Moment hierarchy for the spin-1/2 Heisenberg model on a bond-depleted body-centred cubic lattice, J = (0.5, 0.3, 1)

Spins 1/2 sit on an infinite body-centred cubic lattice with 1/3 of its bonds removed. Its 3D cell has three sites (A1, A2, B), and A2(0,0,−1) is A2 shifted by (0,0,−1) cells. Each cell's eight bonds form three symmetry classes:
class 1, J₁ = 0.5: A1–B, A2–B (making three-site paths)
class 2, J₂ = 0.3: A1–A2(0,0,−1), A1–A2(−1,−1,−1) (making chains)
class 3, J₃ = 1: A1–A1(1,0,0), A1–A1(0,1,0), A2–A2(1,0,0), A2–A2(0,1,0) (making sheets)
H = Σ J Sᵢ·Sⱼ counts each bond once, with ħ = 1. Bound the ground-state energy per site, e.

Bounds and proved ranges are rounded outwards (lower ends down, upper ends up), and a tiny safety margin can shift even round values. Gaps and percentages come from the printed numbers.

Let c₁, c₂, c₃ be the means of ⟨S·S⟩ over each class. Then e = (1/3)c₁ + 0.2 c₂ + (4/3)c₃. Squares give a first bound. Their four-spin terms cancel by S×S = iS, and an unbonded pair is given its extreme S·S.
Let S be A1's spin, and L₁ the spin of B, L₂ the sum over A2(0,0,−1), A2(−1,−1,−1) and L₃ the sum over A1(1,0,0), A1(−1,0,0), A1(0,1,0), A1(0,−1,0). For U = −3.7 S − 0.5 L₁ − 0.1 L₂ − 0.5 L₃ + iS×(L₁ + 0.3 L₂ + L₃) and V = 1.9 + S·(L₁ + 0.3 L₂ + L₃),
  0 ≤ U†·U + V² = 13.8775 + 12.9 S·L₁ + 3.95 S·L₂ + 12.9 S·L₃ + L₁² + 0.55 L₁·L₂ + 2L₁·L₃ + 0.0775 L₂² + 0.55 L₂·L₃ + L₃².
On average S·L₁ = c₁, S·L₂ = 2c₂, S·L₃ = 4c₃, L₁² = 0.75, L₁·L₂ ≤ 0.5, L₁·L₃ ≤ 1, L₂² ≤ 2, L₂·L₃ ≤ 2 and L₃² ≤ 6, so 12.9 c₁ + 7.9 c₂ + 51.6 c₃ ≥ −24.1575.
Multiplying by 0.02584 gives e ≥ −0.62423 + R, with the remainder R = −0.000003 c₁ − 0.00414 c₂ − 0.00002 c₃ (rounded away from zero). Since c₁ ≤ 1/4, c₂ ≤ 1/4 and c₃ ≤ 1/4, R ≥ −0.00105. So e ≥ −0.6253.

Any state bounds e from above. These repeat a unit along the given cell vectors, perhaps with commuting or disjoint gates on top, so that interval arithmetic can evaluate them on the infinite lattice.
optimized unit | repeated by | e ≤
six unentangled spins | (1,1,0) (1,0,1) (1,−1,0) | −0.4666
six spins with 16 commuting gates exp(−iθSᶻSᶻ), one a bond, in local axes | (1,1,0) (1,0,1) (1,−1,0) | −0.5566
one 12-site cluster | (2,0,0) (1,0,1) (0,2,0) | −0.5167
one 12-site cluster joined by two 4-site gates | (2,0,0) (1,0,1) (0,2,0) | −0.5550

The matrix ⟨P†Q⟩ over any list of operators is positive semidefinite in every state. A ground state averaged over symmetries keeps its energy, so entries can be equated under translations and 4 point operations, and many vanish or coincide by spin symmetries and time reversal. Optimizing over the remaining entries, or moments, is a semidefinite program, whose dual certificate is verified in interval arithmetic. Lists are centred on A1 and B, with 1 included, and reach is the sum of an operator's sites' distances from the centre, in bonds. For example, with A1, B, A2(0,0,−1) as sites 0 to 2, the matrix's real part, summed over components, includes
P \ Q | S₀ | S₁ | S₂ | iS₀×S₁ | iS₀×S₂
S₀ | 3/4 | c₁ | c₂ | −c₁ | −c₂
S₁ | c₁ | 3/4 | ⟨S₁·S₂⟩ | c₁ | 0
S₂ | c₂ | ⟨S₁·S₂⟩ | 3/4 | 0 | c₂
iS₀×S₁ | −c₁ | c₁ | 0 | 3/8 − (1/2)c₁ | (1/2)⟨S₁·S₂⟩
iS₀×S₂ | −c₂ | 0 | c₂ | (1/2)⟨S₁·S₂⟩ | 3/8 − (1/2)c₂

rung | operators added (how many at each centre) | moments | e ≥ | relative gap to −0.5566 | uncertified c₁, c₂, c₃ | seconds
1 | Sᵢ to reach 1 (8+3) | 13 | −1.4001 | 152% | −0.75, −0.75, −0.75 | <0.1
2 | Sᵢ to reach 2 (29+15) | 68 | −1.4001 | 152% | −0.75, −0.75, −0.75 | <0.1
3 | Sᵢ·Sⱼ on bonds to reach 3 (44+14) | 239 | −0.8816 | 58% | −0.49, −0.42, −0.48 | <0.1
4 | Sᵢ×Sⱼ on bonds to reach 1 (7+2) | 239 | −0.6278 | 13% | −0.35, −0.24, −0.35 | <0.1
5 | rank-2 SᵢSⱼ on bonds to reach 1 (7+2) | 239 | −0.6278 | 13% | −0.35, −0.24, −0.35 | <0.1
6 | products of spins two steps apart to reach 2 (126+39) | 1294 | −0.5964 | 7.2% | −0.33, −0.22, −0.33 | 1
7 | three-spin products to reach 2 (84+4) | 1294 | −0.5961 | 7.1% | −0.33, −0.22, −0.33 | 2
8 | Sᵢ·Sⱼ on bonds to reach 5 (124+86); Sᵢ×Sⱼ on bonds to reach 3 (44+14); rank-2 SᵢSⱼ on bonds to reach 3 (44+14); three-spin products to reach 3 (232+52) | 3784 | −0.5839 | 4.9% | −0.32, −0.22, −0.32 | 21
Rank 2 is the symmetric traceless part of the tensor product, and pairs two steps apart get all three products. Three-spin products live on connected triples, as Sᵢ(Sⱼ·Sₖ) and Sᵢ·(Sⱼ×Sₖ). The levels of a three-arm star require c₁ + 2c₂ ≥ −1.25, but rungs 1, 2 and 3 have −2.25, −2.25 and −1.33. Rung 4 has −0.83.

Starting from rung 7's −0.5961, each group of operators is either dropped or extended by one shell, and the extensions' gains were used to choose rung 8:
operators | e ≥ if dropped | next reach (how many) | moments | e ≥ if extended
Sᵢ | −0.5963 | 3 (73+51) | 2575 | −0.5862
Sᵢ·Sⱼ on bonds | −0.5964 | 5 (124+86) | 2746 | −0.5954
Sᵢ×Sⱼ on bonds | −0.5961 | 3 (44+14) | 2332 | −0.5863
rank-2 SᵢSⱼ on bonds | −0.5961 | 3 (44+14) | 2332 | −0.5961
products of spins two steps apart | −0.6162 | not run | – | –
three-spin products | −0.5964 | 3 (232+52) | 2332 | −0.5864
Dropping products of spins two steps apart costs most, 0.0201 or 51% of that rung's gap. Adding Sᵢ·Sⱼ on bonds gained 0.5185 at first, but only 0.0003 of that is lost by dropping them now.

Rung 8 raises the −0.6253 worked out above to −0.5839, with a separate certificate that isn't printed. So −0.5839 ≤ e ≤ −0.5566, which is 0.0900 to 0.1173 below the unentangled state's −0.4666. Quantum Monte Carlo on 1200 sites at temperature 1/40 gives an uncertified −0.5669 ± 0.0001, 62% of the way from the lower bound to the upper. Minimizing and maximizing a mean under rung 7 and e ≤ −0.5566 bounds it too.
symmetry-averaged mean | rung 8, uncertified | best trial state | proved range
c₁ | −0.325 | −0.308 | −0.470 to −0.134
c₂ | −0.221 | −0.226 | −0.347 to 0.027
c₃ | −0.324 | −0.307 | −0.359 to −0.265
S·S on A1–B(−1,0,0) (2 steps) | 0.228 | not run | ≥ 0.057
S·S on A1–A1(1,1,0) (2 steps) | 0.220 | not run | ≥ 0.075
S·S on A1–B(−1,−1,0) (3 steps) | −0.231 | not run | −0.510 to 0.220
S·S on A1–A2(1,0,0) (3 steps) | −0.206 | not run | not run
S·S on A1–B(−2,−1,0) (4 steps) | 0.225 | not run | not run

At other values of the spin S, rung 7 and a state with commuting gates, its repeating unit and angles chosen afresh for each row, give these bounds, beside the rung's uncertified means, all divided by S²:
S | e/S² ≥ | e/S² ≤ | relative gap | c₁ | c₂ | c₃ | S·S on A1–B(−1,0,0)
1 | −2.1090 | −2.0386 | 3.5% | −1.15 | −0.95 | −1.15 | 0.97
3/2 | −2.0225 | −1.9795 | 2.2% | −1.10 | −0.97 | −1.10 | 0.98
2 | −1.9810 | −1.9506 | 1.6% | −1.07 | −0.98 | −1.07 | 0.98
5/2 | −1.9569 | −1.9335 | 1.2% | −1.06 | −0.98 | −1.06 | 0.98
3 | −1.9411 | −1.9222 | 0.98% | −1.05 | −0.99 | −1.05 | 0.99